Three-index inequalities that P, Q and G leave violated

Example 1: triplet cyanonitrene, in 6-31G

Triplet cyanonitrene (CN₂, SMILES N#C[N], with its heavy atoms numbered from the left). Its nuclei are fixed at these points, in Å:
N1 0 0 1.206
C 0 0 0
N3 0 0 −1.206
We keep 14 electrons in 24 localized ROHF/6-31G orbitals of the triplet, and freeze 6 core electrons. Filled in Hartree–Fock: 1 = sp(N1), 2 = σ(N1–C), 3 = πx(N1–C–N3), 4 = πy(N1–C–N3), 5 = σ(C–N3), 6 = sp(N3). Half filled: 7 = px(N1) − px(N3), 8 = py(N1) − py(N3). Empty: 9 = σ*(N1–C), 10 = πx*(N1–C–N3), 11 = πy*(N1–C–N3), 12 = σ*(C–N3). Outer (empty, and beyond the valence shells): 13–16 = s, px, py, pz on N1; 17–20 = s, px, py, pz on C; 21–24 = s, px, py, pz on N3.

H is the Hamiltonian in these orbitals, defined by its integrals rounded to doubles, and E₀ is its lowest triplet energy, in this finite basis and not the continuum. Energies are in millihartree, measured from the Hartree–Fock energy, rounded to −146.57725 hartree. Hartree–Fock means the solution that our iterations reach, which need not be the lowest. Bounds are proved, rounding errors included, and other numbers are only computed. The bounds are rounded outwards, and the windows between them come from the printed numbers. A solve can stop short of its optimum, usually by under 0.1 millihartree, so two solves of the same program can differ slightly.

A lower bound L comes from a semidefinite program that writes H − L as a sum of squares, plus terms that vanish at this electron number and spin. The P, Q and G conditions supply the squares O†O in which O is a sum of terms a_p a_q (P), of terms a†_p a†_q (Q), or of terms a†_p a_q and a constant (G). The T2′ condition supplies (C + u)†(C + u) + (C + v)(C + v)†, whose three-body parts cancel. Here C is a sum of cubic terms a†_p a_q a_r, and u and v are sums of single annihilators. The T1 condition supplies C†C + CC† with C a sum of terms a_p a_q a_r. We take the state with S_z = S, and call cubic terms doublet or quartet as they change S_z by ½ or 3/2. The quartet part of T2′ has no u or v, so it is plain T2. The dual program minimizes the energy over one- and two-electron density matrices that give the vanishing terms a zero mean and no allowed square a negative one. No real state need have these relaxed density matrices. A square's mean is a quadratic form in its coefficients, so each condition says that this form's matrix has no negative eigenvalue. To write it, we normal-order the terms with respect to Hartree–Fock, and count distinct products of spin-orbital operators as orthonormal.

An upper bound comes from a trial state, for which we try two or more choices of orbitals and starting point, suggested by a rough solve with the whole T2′ doublet, and keep the most promising. Apart from the bound, we compute the state's second-order perturbation correction, from a random sample of its terms if there are too many to sum.

A selected-CI trial state of about 1 million determinants in natural orbitals gives E₀ ≤ −327.8, and second-order perturbation theory would lower its energy by 1.6. P, Q and G give E₀ ≥ −410.8, so the window between the bounds is 83.0 wide.

We show by hand that no state has the relaxed density matrices of P, Q and G. Any C that is cubic in creators and annihilators has {C†, C} = C†C + CC† ≥ 0, and this anticommutator is at most a two-electron operator. To find short C that violate it, we take the terms that weigh most in the lowest eigenvectors of the T1 and T2 matrices, up to 900 for each spin and symmetry, and run a beam search over sums of up to four of them. Here are a few, picked for both violation and variety, with their coefficients rounded to integers. Spin orbitals are written as an orbital's number and a spin, n is a†a, and means are in thousandths. Everything is real, so ⟨{B†, A}⟩ = ⟨{A†, B}⟩.

Inequality 1 is of type T1, on 4 = πy(N1–C–N3), 8 = py(N1) − py(N3) and 11 = πy*(N1–C–N3).
Let C = a11↓ a8↓ a4↓.
{C†, C} = 1 − n4↓ − n8↓ − n11↓ + n4↓ n8↓ + n4↓ n11↓ + n8↓ n11↓
operator | trial state | relaxed
n4↓ | 941.16 | 932.51
n8↓ | 35.16 | 55.18
n11↓ | 24.42 | 30.29
n4↓ n8↓ | 4.98 | 7.33
n4↓ n11↓ | 3.32 | 2.06
n8↓ n11↓ | 0.33 | 7.47
At the relaxed density matrices:
⟨{C†, C}⟩ = 1000 − 932.51 − 55.18 − 30.29 + 7.33 + 2.06 + 7.47 = −1.12
That is negative, where the trial state gives 7.89. Imposing T1 on this triple of orbitals, with every choice of spins, raises the lower bound by less than 0.01.

Inequality 2 is of type T2, on 3 = πx(N1–C–N3), 4 = πy(N1–C–N3), 7 = px(N1) − px(N3), 8 = py(N1) − py(N3) and 10 = πx*(N1–C–N3).
Let A = a†8↓ a10↓ a3↓ and B = a†4↓ a10↓ a7↓.
{A†, A} = n8↓ − n3↓ n8↓ + n3↓ n10↓ − n8↓ n10↓
{B†, B} = n4↓ − n4↓ n7↓ − n4↓ n10↓ + n7↓ n10↓
{A†, B} = −a†3↓ a†4↓ a8↓ a7↓
operator | trial state | relaxed
n8↓ | 35.16 | 55.18
n3↓ n8↓ | 27.03 | 39.16
n3↓ n10↓ | 3.32 | 2.06
n8↓ n10↓ | 1.14 | 11.08
a†3↓ a†4↓ a8↓ a7↓ | −59.24 | −97.63
n4↓ | 941.16 | 932.51
n4↓ n7↓ | 27.03 | 39.16
n4↓ n10↓ | 21.62 | 24.26
n7↓ n10↓ | 0.33 | 7.47
At the relaxed density matrices:
⟨{A†, A}⟩ = 55.18 − 39.16 + 2.06 − 11.08 = 7.00
⟨{B†, B}⟩ = 932.51 − 39.16 − 24.26 + 7.47 = 876.56
⟨{A†, B}⟩ = 97.63
Take C = 8A − B. Then ⟨{C†, C}⟩ = 64·7.00 + 876.56 − 16·97.63 = −237.52.
That is negative, where the trial state gives 604.84. Imposing T2′ on these triples of orbitals, with every choice of spins and any u and v, raises the lower bound by 0.01.

Inequality 3 is of type T2, on 3 = πx(N1–C–N3), 7 = px(N1) − px(N3), 8 = py(N1) − py(N3), 10 = πx*(N1–C–N3) and 11 = πy*(N1–C–N3).
Let A = a†7↓ a11↑ a10↑ and B = a†3↓ a10↑ a8↑.
{A†, A} = n7↓ + n10↑ n11↑ − n7↓ n10↑ − n7↓ n11↑
{B†, B} = n3↓ + n8↑ n10↑ − n3↓ n8↑ − n3↓ n10↑
{A†, B} = a†11↑ a†3↓ a7↓ a8↑
operator | trial state | relaxed
n7↓ | 35.2 | 55.2
n10↑ n11↑ | 5.9 | 13.4
n7↓ n10↑ | 18.5 | 34.3
n7↓ n11↑ | 9.4 | 27.4
a†11↑ a†3↓ a7↓ a8↑ | 14.6 | 22.3
n3↓ | 941.2 | 932.5
n8↑ n10↑ | 49.8 | 55.0
n3↓ n8↑ | 915.8 | 906.9
n3↓ n10↑ | 27.4 | 25.2
At the relaxed density matrices:
⟨{A†, A}⟩ = 55.2 + 13.4 − 34.3 − 27.4 = 6.9
⟨{B†, B}⟩ = 932.5 + 55.0 − 906.9 − 25.2 = 55.4
⟨{A†, B}⟩ = 22.3
Take C = 3A − B. Then ⟨{C†, C}⟩ = 9·6.9 + 55.4 − 6·22.3 = −16.3.
That is negative, where the trial state gives 79.0. Imposing T2′ on these triples of orbitals, with every choice of spins and any u and v, raises the lower bound by less than 0.01.

Inequality 4 is of type T1, on 3 = πx(N1–C–N3), 4 = πy(N1–C–N3), 7 = px(N1) − px(N3), 8 = py(N1) − py(N3) and 10 = πx*(N1–C–N3).
Let A = a4↓ a3↓ a10↑, B = a8↓ a3↓ a7↑ and D = a4↓ a3↓ a3↑.
{A†, A} = 1 − n10↑ − n3↓ − n4↓ + n3↓ n10↑ + n4↓ n10↑ + n3↓ n4↓
{B†, B} = 1 − n7↑ − n3↓ − n8↓ + n3↓ n7↑ + n7↑ n8↓ + n3↓ n8↓
{D†, D} = 1 − n3↑ − n3↓ − n4↓ + n3↑ n3↓ + n3↑ n4↓ + n3↓ n4↓
{A†, B} = a†10↑ a†4↓ a8↓ a7↑
{A†, D} = −a†10↑ a3↑ + n3↓ a†10↑ a3↑ + n4↓ a†10↑ a3↑
{B†, D} = a†7↑ a†8↓ a4↓ a3↑
operator | trial state | relaxed
n10↑ | 55.36 | 62.93
n3↓ | 941.16 | 932.51
n4↓ | 941.16 | 932.51
n3↓ n10↑ | 27.43 | 25.23
n4↓ n10↑ | 42.31 | 37.28
n3↓ n4↓ | 891.74 | 877.74
a†10↑ a†4↓ a8↓ a7↑ | 14.56 | 22.28
a†10↑ a3↑ | 89.85 | 85.75
n3↓ a†10↑ a3↑ | 80.68 | 78.71
n4↓ a†10↑ a3↑ | 81.63 | 77.91
n7↑ | 964.30 | 955.73
n8↓ | 35.16 | 55.18
n3↓ n7↑ | 923.75 | 912.36
n7↑ n8↓ | 27.30 | 33.65
n3↓ n8↓ | 27.03 | 39.16
a†7↑ a†8↓ a4↓ a3↑ | −1.18 | −5.58
n3↑ | 971.69 | 966.26
n3↑ n3↓ | 923.05 | 914.39
n3↑ n4↓ | 918.61 | 909.96
At the relaxed density matrices:
⟨{A†, A}⟩ = 1000 − 62.93 − 932.51 − 932.51 + 25.23 + 37.28 + 877.74 = 12.30
⟨{B†, B}⟩ = 1000 − 955.73 − 932.51 − 55.18 + 912.36 + 33.65 + 39.16 = 41.75
⟨{D†, D}⟩ = 1000 − 966.26 − 932.51 − 932.51 + 914.39 + 909.96 + 877.74 = 870.81
⟨{A†, B}⟩ = 22.28
⟨{A†, D}⟩ = −85.75 + 78.71 + 77.91 = 70.87
⟨{B†, D}⟩ = −5.58
Take C = 10A − 5B − D. Then ⟨{C†, C}⟩ = 100·12.30 + 25·41.75 + 870.81 − 100·22.28 − 20·70.87 − 10·5.58 = −556.64.
That is negative, where the trial state gives 1278.89. Imposing T1 on these triples of orbitals, with every choice of spins, raises the lower bound by 0.04.

Inequality 5 is of type T2, on 3 = πx(N1–C–N3), 4 = πy(N1–C–N3), 7 = px(N1) − px(N3), 8 = py(N1) − py(N3) and 11 = πy*(N1–C–N3).
Let A = a†7↓ a11↓ a4↓, B = a†7↑ a4↑ a4↓ and D = a†3↓ a11↓ a8↓.
{A†, A} = n7↓ − n4↓ n7↓ + n4↓ n11↓ − n7↓ n11↓
{B†, B} = n7↑ − n4↑ n7↑ + n4↑ n4↓ − n4↓ n7↑
{D†, D} = n3↓ − n3↓ n8↓ − n3↓ n11↓ + n8↓ n11↓
{A†, B} = a†7↑ a†11↓ a7↓ a4↑
{A†, D} = −a†3↓ a†4↓ a8↓ a7↓
{B†, D} = 0
operator | trial state | relaxed
n7↓ | 35.16 | 55.18
n4↓ n7↓ | 27.03 | 39.16
n4↓ n11↓ | 3.32 | 2.06
n7↓ n11↓ | 1.14 | 11.08
a†7↑ a†11↓ a7↓ a4↑ | −6.34 | −9.32
a†3↓ a†4↓ a8↓ a7↓ | −59.24 | −97.63
n7↑ | 964.30 | 955.73
n4↑ n7↑ | 937.48 | 927.20
n4↑ n4↓ | 923.05 | 914.39
n4↓ n7↑ | 915.80 | 906.93
n3↓ | 941.16 | 932.51
n3↓ n8↓ | 27.03 | 39.16
n3↓ n11↓ | 21.62 | 24.26
n8↓ n11↓ | 0.33 | 7.47
At the relaxed density matrices:
⟨{A†, A}⟩ = 55.18 − 39.16 + 2.06 − 11.08 = 7.00
⟨{B†, B}⟩ = 955.73 − 927.20 + 914.39 − 906.93 = 35.99
⟨{D†, D}⟩ = 932.51 − 39.16 − 24.26 + 7.47 = 876.56
⟨{A†, B}⟩ = −9.32
⟨{A†, D}⟩ = 97.63
Take C = 8A + 2B − D. Then ⟨{C†, C}⟩ = 64·7.00 + 4·35.99 + 876.56 − 32·9.32 − 16·97.63 = −391.80.
That is negative, where the trial state gives 538.24. Imposing T2′ on these triples of orbitals, with every choice of spins and any u and v, raises the lower bound by 0.04.

Inequality 6 is of type T1, on 3 = πx(N1–C–N3), 4 = πy(N1–C–N3), 7 = px(N1) − px(N3), 8 = py(N1) − py(N3) and 11 = πy*(N1–C–N3).
Let A = a4↓ a3↓ a11↑, B = a7↓ a4↓ a8↑, D = a4↓ a3↓ a4↑ and F = a8↓ a7↓ a11↑.
{A†, A} = 1 − n11↑ − n3↓ − n4↓ + n3↓ n11↑ + n4↓ n11↑ + n3↓ n4↓
{B†, B} = 1 − n8↑ − n4↓ − n7↓ + n4↓ n8↑ + n7↓ n8↑ + n4↓ n7↓
{D†, D} = 1 − n4↑ − n3↓ − n4↓ + n3↓ n4↑ + n4↑ n4↓ + n3↓ n4↓
{F†, F} = 1 − n11↑ − n7↓ − n8↓ + n7↓ n11↑ + n8↓ n11↑ + n7↓ n8↓
{A†, B} = −a†11↑ a†3↓ a7↓ a8↑
{A†, D} = −a†11↑ a4↑ + n3↓ a†11↑ a4↑ + n4↓ a†11↑ a4↑
{A†, F} = a†3↓ a†4↓ a8↓ a7↓
{B†, D} = −a†8↑ a†7↓ a3↓ a4↑
{B†, F} = −a†8↑ a†4↓ a8↓ a11↑
{D†, F} = 0
operator | trial state | relaxed
n11↑ | 55.36 | 62.93
n3↓ | 941.16 | 932.51
n4↓ | 941.16 | 932.51
n3↓ n11↑ | 42.31 | 37.28
n4↓ n11↑ | 27.43 | 25.23
n3↓ n4↓ | 891.74 | 877.74
a†11↑ a†3↓ a7↓ a8↑ | 14.56 | 22.28
a†11↑ a4↑ | 89.85 | 85.75
n3↓ a†11↑ a4↑ | 81.63 | 77.91
n4↓ a†11↑ a4↑ | 80.68 | 78.71
a†3↓ a†4↓ a8↓ a7↓ | −59.24 | −97.63
n8↑ | 964.30 | 955.73
n7↓ | 35.16 | 55.18
n4↓ n8↑ | 923.75 | 912.36
n7↓ n8↑ | 27.30 | 33.65
n4↓ n7↓ | 27.03 | 39.16
a†8↑ a†7↓ a3↓ a4↑ | −1.18 | −5.58
a†8↑ a†4↓ a8↓ a11↑ | −118.47 | −125.11
n4↑ | 971.69 | 966.26
n3↓ n4↑ | 918.61 | 909.96
n4↑ n4↓ | 923.05 | 914.39
n8↓ | 35.16 | 55.18
n7↓ n11↑ | 9.43 | 27.43
n8↓ n11↑ | 18.49 | 34.25
n7↓ n8↓ | 5.73 | 15.80
At the relaxed density matrices:
⟨{A†, A}⟩ = 1000 − 62.93 − 932.51 − 932.51 + 37.28 + 25.23 + 877.74 = 12.30
⟨{B†, B}⟩ = 1000 − 955.73 − 932.51 − 55.18 + 912.36 + 33.65 + 39.16 = 41.75
⟨{D†, D}⟩ = 1000 − 966.26 − 932.51 − 932.51 + 909.96 + 914.39 + 877.74 = 870.81
⟨{F†, F}⟩ = 1000 − 62.93 − 55.18 − 55.18 + 27.43 + 34.25 + 15.80 = 904.19
⟨{A†, B}⟩ = −22.28
⟨{A†, D}⟩ = −85.75 + 77.91 + 78.71 = 70.87
⟨{A†, F}⟩ = −97.63
⟨{B†, D}⟩ = 5.58
⟨{B†, F}⟩ = 125.11
Take C = 15A + 4B − D + F. Then ⟨{C†, C}⟩ = 225·12.30 + 16·41.75 + 870.81 + 904.19 − 120·22.28 − 30·70.87 − 30·97.63 − 8·5.58 + 8·125.11 = −1561.86.
That is negative, where the trial state gives 2981.84. Imposing T1 on these triples of orbitals, with every choice of spins, raises the lower bound by 0.07.

Now we try longer operators. For each condition below we find the lowest eigenvector of its whole matrix at the relaxed density matrices of P, Q and G. We rank its cubic terms by their squared coefficient times their diagonal element's height above that eigenvalue. We take the highest, with every choice of spins on the same orbitals, and impose the condition on those alone, with any u and v for T2′. The eigenvalues are those of that smaller matrix, in thousandths. A negative eigenvalue is a violation, and any above −0.05 is shown as 0.

T1 doublet:
cubic terms | lowest eigenvalue | fifth | E₀ ≥ | gain
32 | −11.4 | 0 | −410.7 | 0.1
108 | −13.5 | −2.8 | −410.5 | 0.3
430 | −15.2 | −5.0 | −410.0 | 0.8
1028 | −16.0 | −6.9 | −408.5 | 2.3
13248 (all) | −16.2 | −12.8 | −388.3 | 22.5

T1 quartet:
cubic terms | lowest eigenvalue | fifth | E₀ ≥ | gain
20 | −5.6 | 0 | −410.7 | 0.1
60 | −6.9 | 0 | −410.7 | 0.1
200 | −7.6 | −0.9 | −410.5 | 0.3
4048 (all) | −7.7 | −5.1 | −407.8 | 3.0

T2′ doublet:
cubic terms | lowest eigenvalue | fifth | E₀ ≥ | gain
56 | −6.5 | 0 | −410.8 | 0.0
138 | −20.6 | −6.0 | −410.0 | 0.8
356 | −28.1 | −11.3 | −408.2 | 2.6
1188 | −34.6 | −16.6 | −404.4 | 6.4
3442 | −38.5 | −22.5 | −392.0 | 18.8
40896 (all) | −39.2 | −34.2 | −332.8 | 78.0

Example 2: the methyleneamidogen radical with its C–H3 and C–H4 bonds stretched to 1.25 Å, in 6-31G

The definitions and methods carry over from above, with every symbol now referring to this example.

The methyleneamidogen radical (CH₂N, SMILES C=[N]), with its C–H3 and C–H4 bonds stretched from 1.10 to 1.25 Å. Its nuclei are fixed at these points, in Å:
C 0 0 −0.473
N 0 0 0.74
H3 0 −1.038 −1.17
H4 0 1.038 −1.17
We keep 11 electrons in 20 localized ROHF/6-31G orbitals of the doublet, and freeze 4 core electrons. Filled in Hartree–Fock: 1 = σ(C–N), 2 = πx(C–N), 3 = σ(C–H3), 4 = σ(C–H4), 5 = sp(N). Half filled: 6 = py(N). Empty: 7 = σ*(C–N), 8 = πx*(C–N), 9 = σ*(C–H3), 10 = σ*(C–H4). Outer (empty, and beyond the valence shells): 11–14 = s, px, py, pz on C; 15–18 = s, px, py, pz on N; 19 = s on H3; 20 = s on H4.

H is the Hamiltonian in these orbitals, defined by its integrals rounded to doubles, and E₀ is its lowest doublet energy, in this finite basis and not the continuum. Energies are in millihartree, measured from the Hartree–Fock energy, rounded to −93.34821 hartree.

A selected-CI trial state of about 500,000 determinants in natural orbitals gives E₀ ≤ −216.4, and second-order perturbation theory would lower its energy by 0.37. P, Q and G give E₀ ≥ −273.6, so the window between the bounds is 57.2 wide.

Inequality 1 is of type T1, on 2 = πx(C–N), 5 = sp(N) and 8 = πx*(C–N).
Let C = a8↓ a5↓ a2↓.
{C†, C} = 1 − n2↓ − n5↓ − n8↓ + n2↓ n5↓ + n2↓ n8↓ + n5↓ n8↓
operator | trial state | relaxed
n2↓ | 948.5 | 929.7
n5↓ | 986.3 | 968.7
n8↓ | 42.9 | 51.6
n2↓ n5↓ | 936.3 | 904.6
n2↓ n8↓ | 4.7 | 2.9
n5↓ n8↓ | 39.6 | 37.7
At the relaxed density matrices:
⟨{C†, C}⟩ = 1000 − 929.7 − 968.7 − 51.6 + 904.6 + 2.9 + 37.7 = −4.8
That is negative, where the trial state gives 2.9. Imposing T1 on this triple of orbitals, with every choice of spins, raises the lower bound by 0.06.

Inequality 2 is of type T1, on 2 = πx(C–N) and 8 = πx*(C–N).
Let C = a8↓ a2↓ a2↑.
{C†, C} = 1 − n2↑ − n2↓ − n8↓ + n2↑ n2↓ + n2↑ n8↓ + n2↓ n8↓
operator | trial state | relaxed
n2↑ | 955.92 | 948.90
n2↓ | 948.46 | 929.74
n8↓ | 42.92 | 51.59
n2↑ n2↓ | 932.16 | 908.96
n2↑ n8↓ | 14.89 | 17.78
n2↓ n8↓ | 4.69 | 2.94
At the relaxed density matrices:
⟨{C†, C}⟩ = 1000 − 948.90 − 929.74 − 51.59 + 908.96 + 17.78 + 2.94 = −0.55
That is negative, where the trial state gives 4.44. Imposing T1 on this triple of orbitals, with every choice of spins, raises the lower bound by less than 0.01.

Inequality 3 is of type T2, on 2 = πx(C–N), 8 = πx*(C–N), 9 = σ*(C–H3) and 10 = σ*(C–H4).
Let A = a†9↑ a8↓ a2↓ and B = a†10↑ a8↓ a2↓.
{A†, A} = n9↑ − n2↓ n9↑ − n8↓ n9↑ + n2↓ n8↓
{B†, B} = n10↑ − n2↓ n10↑ − n8↓ n10↑ + n2↓ n8↓
{A†, B} = a†10↑ a9↑ − n2↓ a†10↑ a9↑ − n8↓ a†10↑ a9↑
operator | trial state | relaxed
n9↑ | 24.4 | 31.6
n2↓ n9↑ | 21.2 | 21.6
n8↓ n9↑ | 3.0 | 12.0
n2↓ n8↓ | 4.7 | 2.9
a†10↑ a9↑ | −3.0 | −2.6
n2↓ a†10↑ a9↑ | −2.5 | −2.3
n8↓ a†10↑ a9↑ | −0.3 | 2.5
n10↑ | 24.4 | 31.6
n2↓ n10↑ | 21.2 | 21.6
n8↓ n10↑ | 3.0 | 12.0
At the relaxed density matrices:
⟨{A†, A}⟩ = 31.6 − 21.6 − 12.0 + 2.9 = 0.9
⟨{B†, B}⟩ = 31.6 − 21.6 − 12.0 + 2.9 = 0.9
⟨{A†, B}⟩ = −2.6 + 2.3 − 2.5 = −2.8
Take C = A + B. Then ⟨{C†, C}⟩ = 0.9 + 0.9 − 2·2.8 = −3.8.
That is negative, where the trial state gives 9.4. Imposing T2′ on these triples of orbitals, with every choice of spins and any u and v, raises the lower bound by less than 0.01.

Inequality 4 is of type T2, on 2 = πx(C–N), 6 = py(N) and 8 = πx*(C–N).
Let A = a†6↓ a8↓ a2↓ and B = a†6↑ a8↑ a8↓.
{A†, A} = n6↓ − n2↓ n6↓ + n2↓ n8↓ − n6↓ n8↓
{B†, B} = n6↑ − n6↑ n8↑ − n6↑ n8↓ + n8↑ n8↓
{A†, B} = −a†6↑ a†2↓ a6↓ a8↑
operator | trial state | relaxed
n6↓ | 32.44 | 51.12
n2↓ n6↓ | 23.94 | 31.99
n2↓ n8↓ | 4.69 | 2.94
n6↓ n8↓ | 2.92 | 15.14
a†6↑ a†2↓ a6↓ a8↑ | 70.07 | 84.78
n6↑ | 970.96 | 955.35
n6↑ n8↑ | 38.91 | 43.92
n6↑ n8↓ | 40.18 | 42.63
n8↑ n8↓ | 28.45 | 38.73
At the relaxed density matrices:
⟨{A†, A}⟩ = 51.12 − 31.99 + 2.94 − 15.14 = 6.93
⟨{B†, B}⟩ = 955.35 − 43.92 − 42.63 + 38.73 = 907.53
⟨{A†, B}⟩ = −84.78
Take C = 10A + B. Then ⟨{C†, C}⟩ = 100·6.93 + 907.53 − 20·84.78 = −95.07.
That is negative, where the trial state gives 545.92. Imposing T2′ on these triples of orbitals, with every choice of spins and any u and v, raises the lower bound by less than 0.01.

Inequality 5 is of type T1, on 1 = σ(C–N), 2 = πx(C–N), 5 = sp(N) and 7 = σ*(C–N).
Let A = a7↓ a2↓ a1↓ and B = a7↓ a5↓ a2↓.
{A†, A} = 1 − n1↓ − n2↓ − n7↓ + n1↓ n2↓ + n1↓ n7↓ + n2↓ n7↓
{B†, B} = 1 − n2↓ − n5↓ − n7↓ + n2↓ n5↓ + n2↓ n7↓ + n5↓ n7↓
{A†, B} = a†1↓ a5↓ − n2↓ a†1↓ a5↓ − n7↓ a†1↓ a5↓
operator | trial state | relaxed
n1↓ | 988.3 | 984.0
n2↓ | 948.5 | 929.7
n7↓ | 10.8 | 14.5
n1↓ n2↓ | 938.3 | 915.7
n1↓ n7↓ | 3.2 | 2.4
n2↓ n7↓ | 8.2 | 9.5
a†1↓ a5↓ | 2.0 | 6.5
n2↓ a†1↓ a5↓ | 1.3 | 8.0
n7↓ a†1↓ a5↓ | 1.9 | 2.0
n5↓ | 986.3 | 968.7
n2↓ n5↓ | 936.3 | 904.6
n5↓ n7↓ | 9.4 | 8.8
At the relaxed density matrices:
⟨{A†, A}⟩ = 1000 − 984.0 − 929.7 − 14.5 + 915.7 + 2.4 + 9.5 = −0.6
⟨{B†, B}⟩ = 1000 − 929.7 − 968.7 − 14.5 + 904.6 + 9.5 + 8.8 = 10.0
⟨{A†, B}⟩ = 6.5 − 8.0 − 2.0 = −3.5
Take C = 3A + B. Then ⟨{C†, C}⟩ = −9·0.6 + 10.0 − 6·3.5 = −16.4.
That is negative, where the trial state gives 20.0. Imposing T1 on these triples of orbitals, with every choice of spins, raises the lower bound by 0.02.

Inequality 6 is of type T2, on 2 = πx(C–N), 5 = sp(N), 6 = py(N) and 8 = πx*(C–N).
Let A = a†8↑ a8↓ a2↓, B = a†5↑ a8↓ a5↓ and D = a†6↑ a8↓ a6↓.
{A†, A} = n8↑ − n2↓ n8↑ − n8↑ n8↓ + n2↓ n8↓
{B†, B} = n5↑ − n5↑ n5↓ − n5↑ n8↓ + n5↓ n8↓
{D†, D} = n6↑ − n6↑ n6↓ − n6↑ n8↓ + n6↓ n8↓
{A†, B} = −a†5↑ a†2↓ a5↓ a8↑
{A†, D} = −a†6↑ a†2↓ a6↓ a8↑
{B†, D} = −a†6↑ a†5↓ a6↓ a5↑
operator | trial state | relaxed
n8↑ | 46.84 | 61.35
n2↓ n8↑ | 13.21 | 17.78
n8↑ n8↓ | 28.45 | 38.73
n2↓ n8↓ | 4.69 | 2.94
a†5↑ a†2↓ a5↓ a8↑ | 0.52 | 5.43
a†6↑ a†2↓ a6↓ a8↑ | 70.07 | 84.78
n5↑ | 988.38 | 979.29
n5↑ n5↓ | 980.78 | 963.86
n5↑ n8↓ | 39.67 | 39.99
n5↓ n8↓ | 39.56 | 37.72
a†6↑ a†5↓ a6↓ a5↑ | 0.26 | 0.10
n6↑ | 970.96 | 955.35
n6↑ n6↓ | 18.02 | 28.99
n6↑ n8↓ | 40.18 | 42.63
n6↓ n8↓ | 2.92 | 15.14
At the relaxed density matrices:
⟨{A†, A}⟩ = 61.35 − 17.78 − 38.73 + 2.94 = 7.78
⟨{B†, B}⟩ = 979.29 − 963.86 − 39.99 + 37.72 = 13.16
⟨{D†, D}⟩ = 955.35 − 28.99 − 42.63 + 15.14 = 898.87
⟨{A†, B}⟩ = −5.43
⟨{A†, D}⟩ = −84.78
⟨{B†, D}⟩ = −0.10
Take C = 10A + 4B + D. Then ⟨{C†, C}⟩ = 100·7.78 + 16·13.16 + 898.87 − 80·5.43 − 20·84.78 − 8·0.10 = −243.37.
That is negative, where the trial state gives 577.44. Imposing T2′ on these triples of orbitals, with every choice of spins and any u and v, raises the lower bound by 0.01.

Inequality 7 is of type T1, on 2 = πx(C–N), 3 = σ(C–H3), 4 = σ(C–H4), 5 = sp(N) and 8 = πx*(C–N).
Let A = a8↑ a2↑ a2↓, B = a8↑ a5↑ a5↓, D = a8↑ a4↑ a3↓ and F = a8↑ a3↑ a4↓.
{A†, A} = 1 − n2↑ − n8↑ − n2↓ + n2↑ n8↑ + n2↑ n2↓ + n2↓ n8↑
{B†, B} = 1 − n5↑ − n8↑ − n5↓ + n5↑ n8↑ + n5↑ n5↓ + n5↓ n8↑
{D†, D} = 1 − n4↑ − n8↑ − n3↓ + n4↑ n8↑ + n3↓ n4↑ + n3↓ n8↑
{F†, F} = 1 − n3↑ − n8↑ − n4↓ + n3↑ n8↑ + n3↑ n4↓ + n4↓ n8↑
{A†, B} = a†2↑ a†2↓ a5↓ a5↑
{A†, D} = a†2↑ a†2↓ a3↓ a4↑
{A†, F} = a†2↑ a†2↓ a4↓ a3↑
{B†, D} = a†5↑ a†5↓ a3↓ a4↑
{B†, F} = a†5↑ a†5↓ a4↓ a3↑
{D†, F} = a†4↑ a†3↓ a4↓ a3↑
operator | trial state | relaxed
n2↑ | 955.92 | 948.90
n8↑ | 46.84 | 61.35
n2↓ | 948.46 | 929.74
n2↑ n8↑ | 10.27 | 14.60
n2↑ n2↓ | 932.16 | 908.96
n2↓ n8↑ | 13.21 | 17.78
a†2↑ a†2↓ a5↓ a5↑ | 7.14 | 11.53
a†2↑ a†2↓ a3↓ a4↑ | 1.34 | 5.89
a†2↑ a†2↓ a4↓ a3↑ | 1.34 | 5.89
n5↑ | 988.38 | 979.29
n5↓ | 986.31 | 968.72
n5↑ n8↑ | 43.51 | 48.39
n5↑ n5↓ | 980.78 | 963.86
n5↓ n8↑ | 43.38 | 45.65
a†5↑ a†5↓ a3↓ a4↑ | 0.24 | 2.16
a†5↑ a†5↓ a4↓ a3↑ | 0.24 | 2.16
n4↑ | 980.78 | 974.60
n3↓ | 969.37 | 963.00
n4↑ n8↑ | 44.62 | 50.78
n3↓ n4↑ | 952.07 | 947.67
n3↓ n8↑ | 43.44 | 44.54
a†4↑ a†3↓ a4↓ a3↑ | 0.71 | −0.03
n3↑ | 980.78 | 974.60
n4↓ | 969.37 | 963.00
n3↑ n8↑ | 44.62 | 50.78
n3↑ n4↓ | 952.07 | 947.67
n4↓ n8↑ | 43.44 | 44.54
At the relaxed density matrices:
⟨{A†, A}⟩ = 1000 − 948.90 − 61.35 − 929.74 + 14.60 + 908.96 + 17.78 = 1.35
⟨{B†, B}⟩ = 1000 − 979.29 − 61.35 − 968.72 + 48.39 + 963.86 + 45.65 = 48.54
⟨{D†, D}⟩ = 1000 − 974.60 − 61.35 − 963.00 + 50.78 + 947.67 + 44.54 = 44.04
⟨{F†, F}⟩ = 1000 − 974.60 − 61.35 − 963.00 + 50.78 + 947.67 + 44.54 = 44.04
⟨{A†, B}⟩ = 11.53
⟨{A†, D}⟩ = 5.89
⟨{A†, F}⟩ = 5.89
⟨{B†, D}⟩ = 2.16
⟨{B†, F}⟩ = 2.16
⟨{D†, F}⟩ = −0.03
Take C = 6A − B − D − F. Then ⟨{C†, C}⟩ = 36·1.35 + 48.54 + 44.04 + 44.04 − 12·11.53 − 12·5.89 − 12·5.89 + 2·2.16 + 2·2.16 − 2·0.03 = −85.92.
That is negative, where the trial state gives 176.08. Imposing T1 on these triples of orbitals, with every choice of spins, raises the lower bound by 0.09.

Now we try longer operators.

T1 doublet:
cubic terms | lowest eigenvalue | fifth | E₀ ≥ | gain
42 | −5.3 | 0 | −273.5 | 0.1
118 | −9.6 | −1.3 | −273.0 | 0.6
344 | −12.5 | −5.0 | −272.1 | 1.5
994 | −13.5 | −8.9 | −269.3 | 4.3
7600 (all) | −13.7 | −10.8 | −256.4 | 17.2

T1 quartet:
cubic terms | lowest eigenvalue | fifth | E₀ ≥ | gain
20 | −7.0 | 0 | −273.5 | 0.1
60 | −7.4 | 0 | −273.4 | 0.2
200 | −7.6 | −0.6 | −273.3 | 0.3
600 | −7.6 | −3.9 | −273.0 | 0.6
2280 (all) | −7.6 | −5.0 | −271.4 | 2.2

T2 quartet:
cubic terms | lowest eigenvalue | fifth | E₀ ≥ | gain
20 | −5.4 | 0 | −273.6 | 0.0
60 | −9.4 | 0 | −273.4 | 0.2
200 | −13.3 | −1.9 | −272.8 | 0.8
600 | −14.3 | −6.4 | −270.9 | 2.7
7600 (all) | −14.5 | −10.6 | −256.0 | 17.6

T2′ doublet:
cubic terms | lowest eigenvalue | fifth | E₀ ≥ | gain
28 | −2.8 | 0 | −273.6 | 0.0
114 | −12.6 | 0 | −272.4 | 1.2
398 | −24.3 | −8.7 | −268.4 | 5.2
1030 | −30.2 | −13.4 | −261.9 | 11.7
3400 | −34.5 | −19.6 | −245.2 | 28.4
8432 | −35.4 | −24.5 | −228.5 | 45.1
23600 (all) | −35.4 | −27.9 | −218.7 | 54.9